Concavity in a coupling for Rydberg atoms with blockade on a star with four arms

The bonds ⟨ij⟩ are 1–2, 1–3, 1–4, 1–5. Each atom is 0 or 1 (excited, at energy δ), and bonded atoms are never both excited. Each allowed flip has amplitude −g. Bound the lowest eigenvalue E(δ) over the whole range given, and at its midpoint the ground-state mean O of dH/dδ, which is the number of excited sites.
  (a) g = 2; −1 ≤ δ ≤ 3
  (b) g = 1; −4 ≤ δ ≤ 2
  (c) g = 1 on site 1 and 2 elsewhere; −3 ≤ δ ≤ 1
  (d) g = 1; −9 ≤ δ ≤ −3

Bounds are rounded outwards (lower ones down, upper ones up). Percentages come from the rounded numbers as printed.

(a) No off-diagonal element is positive, so by Perron–Frobenius some ground state is nonnegative and has every symmetry. Up to the site permutations (2 3 4 5) and (2 3), the amplitudes (with their weights) are ψ₁ on 00000 (1), ψ₂ on 10000 (1), ψ₃ on 01000 (4), ψ₄ on 01100 (6), ψ₅ on 01110 (4), ψ₆ on 01111 (1). The weight w counts the configurations that share an amplitude. H is symmetric for the squared norm Σ wψ², and ⟨H⟩ = Σ wψ(Hψ)/Σ wψ². On the amplitudes, H acts as
  (Hψ)₁ = −2ψ₂ − 8ψ₃
  (Hψ)₂ = −2ψ₁ + δψ₂
  (Hψ)₃ = −2ψ₁ + δψ₃ − 6ψ₄
  (Hψ)₄ = −4ψ₃ + 2δψ₄ − 4ψ₅
  (Hψ)₅ = −6ψ₄ + 3δψ₅ − 2ψ₆
  (Hψ)₆ = −8ψ₅ + 4δψ₆

For any positive ψ, the lowest level is a weighted average of the entry-by-entry ratios Hψ/ψ, as the overlap of ψ with that nonnegative ground state shows. So the least ratio is a lower bound (Barta). Barta's bound at the two ends:
  at δ = −1, ψ = (9, 2, 11, 14, 18, 23) gives Hψ = (−92, −20, −113, −144, −184, −236) and E ≥ −72/7 ≥ −10.29
  at δ = 3, ψ = (47, 13, 22, 11, 6, 3) gives Hψ = (−202, −55, −94, −46, −18, −12) and E ≥ −202/47 ≥ −4.30
A minimum of linear functions is concave, so in between E lies above the chord through these bounds: E ≥ −8.7925 + 1.4975δ.

The trial state (15, 4, 11, 8, 6, 5) gives
  E ≤ [−1440 − 120 − 3432 − 3264 − 1392 − 240 + (16 + 484 + 768 + 432 + 100)δ]/(225 + 16 + 484 + 384 + 144 + 25) = (−9888 + 1800δ)/1278,
so −7.295 ≤ E(1) ≤ −6.32. The midpoint's ground state is a trial state at both ends, so E(midpoint ± s) ≤ E(midpoint) ± sO. Thus (−4.3 + 6.32)/2 ≤ O ≤ (−6.32 + 10.29)/2, or 1.010 ≤ O ≤ 1.985. Numerically (uncertified) E(1) ≈ −6.334 and O ≈ 1.445, so the range is 67% of |O|.

(b) Now
  (Hψ)₁ = −ψ₂ − 4ψ₃
  (Hψ)₂ = −ψ₁ + δψ₂
  (Hψ)₃ = −ψ₁ + δψ₃ − 3ψ₄
  (Hψ)₄ = −2ψ₃ + 2δψ₄ − 2ψ₅
  (Hψ)₅ = −3ψ₄ + 3δψ₅ − ψ₆
  (Hψ)₆ = −4ψ₅ + 4δψ₆

Barta's bound at the two ends:
  at δ = −4, ψ = (1, 1, 1, 3, 12, 50) gives Hψ = (−5, −5, −14, −50, −203, −848) and E ≥ −16.96
  at δ = 2, ψ = (57, 15, 22, 9, 4, 2) gives Hψ = (−103, −27, −40, −16, −5, 0) and E ≥ −20/11 ≥ −1.82
The chord gives E ≥ −6.868 + 2.523δ, with its left end kept and its slope rounded down.

The trial state (2, 0, 3, 5, 8, 13) gives
  E ≤ [−24 − 204 − 660 − 896 − 416 + (36 + 300 + 768 + 676)δ]/(4 + 36 + 150 + 256 + 169) = (−2200 + 1780δ)/615,
so −9.391 ≤ E(−1) ≤ −6.47. The ends then give (−1.82 + 6.47)/3 ≤ O ≤ (−6.47 + 16.96)/3, or 1.550 ≤ O ≤ 3.497. Numerically E(−1) ≈ −6.473 and O ≈ 2.891, so the range is 67% of |O|.

(c) Now
  (Hψ)₁ = −ψ₂ − 8ψ₃
  (Hψ)₂ = −ψ₁ + δψ₂
  (Hψ)₃ = −2ψ₁ + δψ₃ − 6ψ₄
  (Hψ)₄ = −4ψ₃ + 2δψ₄ − 4ψ₅
  (Hψ)₅ = −6ψ₄ + 3δψ₅ − 2ψ₆
  (Hψ)₆ = −8ψ₅ + 4δψ₆

Barta's bound at the two ends:
  at δ = −3, ψ = (5, 1, 8, 15, 29, 57) gives Hψ = (−65, −8, −124, −238, −465, −916) and E ≥ −916/57 ≥ −16.08
  at δ = 1, ψ = (47, 7, 36, 28, 22, 18) gives Hψ = (−295, −40, −226, −176, −138, −104) and E ≥ −44/7 ≥ −6.29
The chord gives E ≥ −8.7375 + 2.4475δ.

The trial state (5, 1, 6, 8, 10, 13) gives
  E ≤ [−245 − 5 − 1392 − 3072 − 2960 − 1040 + (1 + 144 + 768 + 1200 + 676)δ]/(25 + 1 + 144 + 384 + 400 + 169) = (−8714 + 2789δ)/1123,
so −11.185 ≤ E(−1) ≤ −10.24. The ends then give (−6.29 + 10.24)/2 ≤ O ≤ (−10.24 + 16.08)/2, or 1.975 ≤ O ≤ 2.920. Numerically E(−1) ≈ −10.248 and O ≈ 2.482, so the range is 38% of |O|.

(d) Now
  (Hψ)₁ = −ψ₂ − 4ψ₃
  (Hψ)₂ = −ψ₁ + δψ₂
  (Hψ)₃ = −ψ₁ + δψ₃ − 3ψ₄
  (Hψ)₄ = −2ψ₃ + 2δψ₄ − 2ψ₅
  (Hψ)₅ = −3ψ₄ + 3δψ₅ − ψ₆
  (Hψ)₆ = −4ψ₅ + 4δψ₆

Barta's bound at the two ends:
  at δ = −9, ψ = (1, 1, 1, 1, 6, 53) gives Hψ = (−5, −10, −13, −32, −218, −1932) and E ≥ −1932/53 ≥ −36.46
  at δ = −3, ψ = (1, 1, 2, 5, 16, 52) gives Hψ = (−9, −4, −22, −66, −211, −688) and E ≥ −172/13 ≥ −13.24
The chord gives E ≥ −1.63 + 3.87δ.

The trial state (0, 0, 0, 0, 2, 13) gives
  E ≤ [−104 − 104 + (48 + 676)δ]/(16 + 169) = (−208 + 724δ)/185,
so −24.850 ≤ E(−6) ≤ −24.6. The ends then give (−13.24 + 24.6)/3 ≤ O ≤ (−24.6 + 36.46)/3, or 3.786 ≤ O ≤ 3.954. Numerically E(−6) ≈ −24.649 and O ≈ 3.897, so the range is 4.3% of |O|.